A Peierls distortion of the attractive Hubbard model on the plaquette ladder at n = 1

Spin-½ electrons move on an infinite one-dimensional lattice with sites A, B, C and D in each cell. Each cell's bonds, with the far end's cell offset in brackets, are of three types:
  α (in plaquettes): A–B, C–D, with t = 1
  β (in plaquettes): A–C, B–D, with t = 1
  γ (between plaquettes): B–A(1), D–C(1), with t = 0.7
Each site has three bonds.

  H = −Σ_bonds t T_ij + Σ_sites (U/2) q_i²,

with T_ij = Σ_σ (c†_iσ c_jσ + h.c.) and q_i = n_i − 1. Here U = −4. There is n = 1 electron per site, and e is the ground-state energy per site. A static distortion multiplies t by 1 + u on A–B, and by 1 − u on C–D, at an elastic cost Ku² per site, with |u| ≤ 1. For which K does the minimum of Φ = e(u) + Ku² provably lie at u ≠ 0, and where?

Bounds on e, Φ and |u| are rounded outwards (lower ones down, upper ones up), and the limits on K down. Gaps come from the printed numbers.

Lower bounds come from Anderson's argument. In a symmetry-averaged state equivalent terms have equal means, so one cell of H has the same mean as any cluster operator h with the same total coefficient for each type of term. That mean is at least the lowest level of h over all particle numbers, or the sum of these if several clusters share h. All sites are equivalent. At u ≠ 0 only the symmetries that keep the distortion count, so some types split. The coefficients are optimized on the sites A0 B0 D0 A1 (I) and B0 C0 D0 C1 (II), and then on A0 B0 C0 D0 A1 B1 C1 D1, there with T_ij and S_i·S_j allowed on further pairs (S_i the spin at i), in 5 s a point. Sites are named by position, so B1 is site B of cell 1. Upper bounds are from matrix-product states of bond dimension up to 56. The gap between the two is given relative to the energy 0.602 that the undistorted trial state gains over uncorrelated sites, filled at random so as to minimize just the on-site terms. At u = 0 these have energy −2.000.

At u = 0, with sites numbered from 1 as listed, the coefficients on four sites round to
  h on I = −1.02 T_12 − 1.02 T_23 − 0.71 T_24 − 0.19 q_1² − 3.74 q_2² − 0.19 q_3² + 0.03 q_4².
  h on II = −0.98 T_23 − 0.98 T_13 − 0.69 T_34 − 0.18 q_1² − 0.18 q_2² − 3.58 q_3² + 0.03 q_4².
With 0, 1, 2, … electrons the lowest levels are about −4.09, −4.57, −5.846, −5.846, −5.846, −5.846, −5.846, −4.57, −4.09 on I; −3.91, −4.38, −5.608, −5.609, −5.608, −5.609, −5.608, −4.38, −3.91 on II. The proved minima give e ≥ [−5.8465 − 5.6089]/4 ≥ −2.864.

At u = 0.5, the coefficients on four sites round to
  h on I = −1.5 T_12 − 1.32 T_23 − 0.7 T_24 − 0.27 q_1² − 3.75 q_2² + 0.02 q_4² − 0.59 q_3².
  h on II = −0.68 T_13 − 0.5 T_23 − 0.7 T_34 − 3.15 q_3² − 0.26 q_4².
The levels are about −4.59, −5.28, −7.125, −7.124, −7.125, −7.124, −7.125, −5.28, −4.59 on I; −3.41, −3.69, −4.473, −4.473, −4.473, −4.473, −4.473, −3.69, −3.41 on II. The proved minima give e ≥ [−7.1248 − 4.4730]/4 ≥ −2.900.

The table's other lower bounds, including all those on 8 sites, come from separate certificates that are not shown. Unless stated otherwise, what follows uses the better lower bound in each row.
u | lower bound, 4 sites | lower bound, 8 sites | upper bound | gap
0 | −2.864 | −2.648 | −2.602 | 7.6%
0.1 | −2.866 | −2.651 | – | –
0.2 | −2.870 | −2.659 | −2.614 | 7.5%
0.3 | −2.878 | −2.674 | −2.632 | 7.0%
0.4 | −2.887 | −2.694 | −2.657 | 6.1%
0.5 | −2.900 | −2.719 | −2.685 | 5.6%
0.6 | −2.916 | −2.749 | −2.717 | 5.3%
0.8 | −2.960 | −2.817 | −2.789 | 4.7%
1 | −3.022 | −2.894 | – | –

The lattice distorts if some trial state has Φ below the lower bound at u = 0:
  u = 0.2: −2.614 is too high
  u = 0.3: −2.632 is too high
  u = 0.4: (−2.648 + 2.657)/0.4² proves it for K < 0.056
  u = 0.5: (−2.648 + 2.685)/0.5² proves it for K < 0.148
  u = 0.6: (−2.648 + 2.717)/0.6² proves it for K < 0.191
  u = 0.8: (−2.648 + 2.789)/0.8² proves it for K < 0.220
So u ≠ 0 for every K < 0.220. The bound from four sites would prove nothing. If the trial energy at u = 0 were exact, the limit would be 0.343.

A symmetry reverses u, and e is concave in u since H is linear in it. So between grid points e lies above the chords of the lower bounds. At K = 0.18 the best trial state has Φ ≤ −2.789 + 0.18 × 0.8² ≤ −2.673.
range of u | slope of the chord | Φ is at least | verdict
0 to 0.1 | −0.03 | −2.650 | excluded
0.1 to 0.2 | −0.08 | −2.652 | excluded
0.2 to 0.3 | −0.15 | −2.658 | excluded
0.3 to 0.4 | −0.2 | −2.666 | excluded
0.4 to 0.5 | −0.25 | −2.674 | possible
0.5 to 0.6 | −0.3 | −2.685 | possible
0.6 to 0.8 | −0.34 | −2.702 | possible
0.8 to 1 | −0.385 | −2.714 | possible
Solving for the crossings, and rounding outwards, leaves 0.48 ≤ |u| ≤ 1.

At K = 0.12, u = 0.8 gives Φ ≤ −2.712, which leaves 0.63 ≤ |u| ≤ 1. At K = 0.4, u = 0 gives Φ ≤ −2.602, which leaves |u| ≤ 0.63. At K = 1, u = 0 gives Φ ≤ −2.602, which leaves |u| ≤ 0.26.